Uncertainty principles compared for a quartic-plus-sextic potential in four dimensions

(a) A particle in four dimensions has H = −∇² + V with V = r⁶ + r⁴/2 (ħ²/2m = 1). E₀ is its lowest energy. Find which inequalities for the kinetic energy T bound E₀, and how well.
(b) As in (a), with V = r⁶ + r⁴.
(c) As in (a), with V = r⁶ + 9r⁴.

Bounds are rounded outwards (lower ones down, upper ones up). Gaps and percentages come from the rounded numbers as printed.

(a) The ground state has no node, so work among radial states. Here ∇²ψ = ψ″ + 3ψ′/r, with weight r³.

The radial field r^q has divergence (q + 3)r^(q − 1), so Cauchy–Schwarz gives 4T⟨r^(2q)⟩ ≥ (q + 3)²⟨r^(q − 1)⟩². The power means ⟨r^k⟩^(1/k) grow with k.

Hardy, q = −1. T ≥ ⟨1/r²⟩, so H ≥ U = r⁶ + r⁴/2 + 1/r², and
  r²(U − 2) = r⁸ + r⁶/2 − 2r² + 1 = r²(r² − 2/3)²(r² + 11/6) + 2(r² − 19/27)² + 7/729 ≥ 0
gives E₀ ≥ 2.

Coulomb, q = 0. With s = 1/⟨1/r⟩, T ≥ 9/(4s²), while ⟨r⁶⟩ ≥ s⁶ and ⟨r⁴⟩ ≥ s⁴. So ⟨H⟩ ≥ F = s⁶ + s⁴/2 + 9/(4s²), and
  s²(F − 18/5) = s⁸ + s⁶/2 − 18s²/5 + 9/4 = s²(s² − 4/5)²(s² + 21/10) + (68/25)(s² − 309/340)² + 36/10625 ≥ 0
gives E₀ ≥ 18/5 = 3.6.

Heisenberg, q = 1. With s = √⟨r²⟩, T ≥ 4/s², while ⟨r⁶⟩ ≥ s⁶ and ⟨r⁴⟩ ≥ s⁴. So ⟨H⟩ ≥ F = s⁶ + s⁴/2 + 4/s², and
  s²(F − 11/2) = s⁸ + s⁶/2 − 11s²/2 + 4 = (s² − 1)²(s⁴ + 5s²/2 + 4) ≥ 0
gives E₀ ≥ 11/2 = 5.5.

Upper bound. The mean energy of any trial state is at least E₀. The state ψ = e^(−ar²/2) has ⟨rⁿ⁺²⟩/⟨rⁿ⟩ = (n + 4)/(2a), and kinetic energy 2a. So ⟨H⟩ = 2a + 24/a³ + 3/a², which has a minimum near a = 2.57, and a = 5/2 gives E₀ ≤ 5 + 192/125 + 12/25 = 877/125 < 7.02.

A more flexible state does better. Take ψ = (1 + 3r²/2)φ with φ = e^(−15r²/8), so that ψ′/φ = −45r³/8 − 3r/4. Averaging over the normalized φ², ⟨rⁿ⁺²⟩/⟨rⁿ⟩ = 2(n + 4)/15, so ⟨r²⟩ = 8/15, ⟨r⁴⟩ = 32/75, ⟨r⁶⟩ = 512/1125, ⟨r⁸⟩ = 2048/3375 and ⟨r¹⁰⟩ = 16384/16875. Then
  norm = ⟨9r⁴/4 + 3r² + 1⟩ = 24/25 + 8/5 + 1 = 89/25
  kinetic = ⟨2025r⁶/64 + 135r⁴/16 + 9r²/16⟩ = 72/5 + 18/5 + 3/10 = 183/10
  potential = ⟨9r¹⁰/4 + 33r⁸/8 + 5r⁶/2 + r⁴/2⟩ = 4096/1875 + 2816/1125 + 256/225 + 16/75 = 33968/5625
and E₀ ≤ (183/10 + 33968/5625)/(89/25) < 6.84.

So 5.50 ≤ E₀ ≤ 6.84, a gap of 20% of the zero-point energy. Numerically (uncertified) E₀ ≈ 6.797. On the same scale the lower bounds 2.00, 3.60 and 5.50 miss it by 71%, 47% and 19%, and the upper bounds 7.02 and 6.84 by 3.3% and 0.63%.

(b) Hardy, q = −1. T ≥ ⟨1/r²⟩, so H ≥ U = r⁶ + r⁴ + 1/r², and
  r²(U − 11/5) = r⁸ + r⁶ − 11r²/5 + 1 = (r² − 3/5)²(r⁴ + 11r²/5 + 41/25) + (16/25)(r² − 4/5)² ≥ 0
gives E₀ ≥ 11/5 = 2.2.

Coulomb, q = 0. With s = 1/⟨1/r⟩, T ≥ 9/(4s²), while ⟨r⁶⟩ ≥ s⁶ and ⟨r⁴⟩ ≥ s⁴. So ⟨H⟩ ≥ F = s⁶ + s⁴ + 9/(4s²), and
  s²(F − 63/16) = s⁸ + s⁶ − 63s²/16 + 9/4 = (s² − 3/4)²(s⁴ + 5s²/2 + 15/16) + (9/4)(s² − 7/8)² ≥ 0
gives E₀ ≥ 63/16 > 3.93.

Heisenberg, q = 1. With s = √⟨r²⟩, T ≥ 4/s², while ⟨r⁶⟩ ≥ s⁶ and ⟨r⁴⟩ ≥ s⁴. So ⟨H⟩ ≥ F = s⁶ + s⁴ + 4/s², and
  s²(F − 149/25) = s⁸ + s⁶ − 149s²/25 + 4 = (s⁴ + s²/2 − 7/5)² + (51/20)(s² − 76/85)² + 3/2125 ≥ 0
gives E₀ ≥ 149/25 = 5.96.

Upper bound. The state ψ = e^(−ar²/2) has ⟨rⁿ⁺²⟩/⟨rⁿ⟩ = (n + 4)/(2a), and kinetic energy 2a. So ⟨H⟩ = 2a + 24/a³ + 6/a², which has a minimum near a = 2.69, and a = 5/2 gives E₀ ≤ 5 + 192/125 + 24/25 = 937/125 < 7.50.

A more flexible state does better. Take ψ = (1 + 9r²/5)φ with φ = e^(−2r²), so that ψ′/φ = −36r³/5 − 2r/5. Averaging over the normalized φ², ⟨rⁿ⁺²⟩/⟨rⁿ⟩ = (n + 4)/8, so ⟨r²⟩ = 1/2, ⟨r⁴⟩ = 3/8, ⟨r⁶⟩ = 3/8, ⟨r⁸⟩ = 15/32 and ⟨r¹⁰⟩ = 45/64. Then
  norm = ⟨81r⁴/25 + 18r²/5 + 1⟩ = 243/200 + 9/5 + 1 = 803/200
  kinetic = ⟨1296r⁶/25 + 144r⁴/25 + 4r²/25⟩ = 486/25 + 54/25 + 2/25 = 542/25
  potential = ⟨81r¹⁰/25 + 171r⁸/25 + 23r⁶/5 + r⁴⟩ = 729/320 + 513/160 + 69/40 + 3/8 = 2427/320
and E₀ ≤ (542/25 + 2427/320)/(803/200) = 46823/6424 < 7.29.

So 5.96 ≤ E₀ ≤ 7.29, a gap of 18% of the zero-point energy. Numerically (uncertified) E₀ ≈ 7.248. On the same scale the lower bounds 2.20, 3.93 and 5.96 miss it by 70%, 46% and 18%, and the upper bounds 7.50 and 7.29 by 3.5% and 0.58%.

(c) Hardy, q = −1. T ≥ ⟨1/r²⟩, so H ≥ U = r⁶ + 9r⁴ + 1/r², and
  r²(U − 63/16) = r⁸ + 9r⁶ − 63r²/16 + 1 = (r² − 3/8)²(r⁴ + 39r²/4 + 64/9) + 35r⁴/576 + 19r²/768 ≥ 0
gives E₀ ≥ 63/16 > 3.937.

Coulomb, q = 0. With s = 1/⟨1/r⟩, T ≥ 9/(4s²), while ⟨r⁶⟩ ≥ s⁶ and ⟨r⁴⟩ ≥ s⁴. So ⟨H⟩ ≥ F = s⁶ + 9s⁴ + 9/(4s²), and
  s²(F − 41/6) = s⁸ + 9s⁶ − 41s²/6 + 9/4 = (s² − 1/2)²(s⁴ + 10s² + 23/3) + (25/12)(s² − 2/5)² ≥ 0
gives E₀ ≥ 41/6 > 6.833.

Heisenberg, q = 1. With s = √⟨r²⟩, T ≥ 4/s², while ⟨r⁶⟩ ≥ s⁶ and ⟨r⁴⟩ ≥ s⁴. So ⟨H⟩ ≥ F = s⁶ + 9s⁴ + 4/s², and
  s²(F − 10) = s⁸ + 9s⁶ − 10s² + 4 = s²(s² − 2/3)²(s² + 31/3) + (40/3)(s² − 197/360)² + 71/9720 ≥ 0
gives E₀ ≥ 10.

Upper bound. The state ψ = e^(−ar²/2) has ⟨rⁿ⁺²⟩/⟨rⁿ⟩ = (n + 4)/(2a), and kinetic energy 2a. So ⟨H⟩ = 2a + 24/a³ + 54/a², which has a minimum near a = 3.98, and a = 4 gives E₀ ≤ 8 + 3/8 + 27/8 = 47/4 = 11.75.

A more flexible state does better. Take ψ = (1 + 4r²/3)φ with φ = e^(−8r²/3), so that ψ′/φ = −64r³/9 − 8r/3. Averaging over the normalized φ², ⟨rⁿ⁺²⟩/⟨rⁿ⟩ = 3(n + 4)/32, so ⟨r²⟩ = 3/8, ⟨r⁴⟩ = 27/128, ⟨r⁶⟩ = 81/512, ⟨r⁸⟩ = 1215/8192 and ⟨r¹⁰⟩ = 10935/65536. Then
  norm = ⟨16r⁴/9 + 8r²/3 + 1⟩ = 3/8 + 1 + 1 = 19/8
  kinetic = ⟨4096r⁶/81 + 1024r⁴/27 + 64r²/9⟩ = 8 + 8 + 8/3 = 56/3
  potential = ⟨16r¹⁰/9 + 56r⁸/3 + 25r⁶ + 9r⁴⟩ = 1215/4096 + 2835/1024 + 2025/512 + 243/128 = 36531/4096
and E₀ ≤ (56/3 + 36531/4096)/(19/8) < 11.615.

So 10.000 ≤ E₀ ≤ 11.615, a gap of 14% of the zero-point energy. Numerically (uncertified) E₀ ≈ 11.5955. On the same scale the lower bounds 3.937, 6.833 and 10.000 miss it by 66%, 41% and 14%, and the upper bounds 11.750 and 11.615 by 1.3% and 0.17%.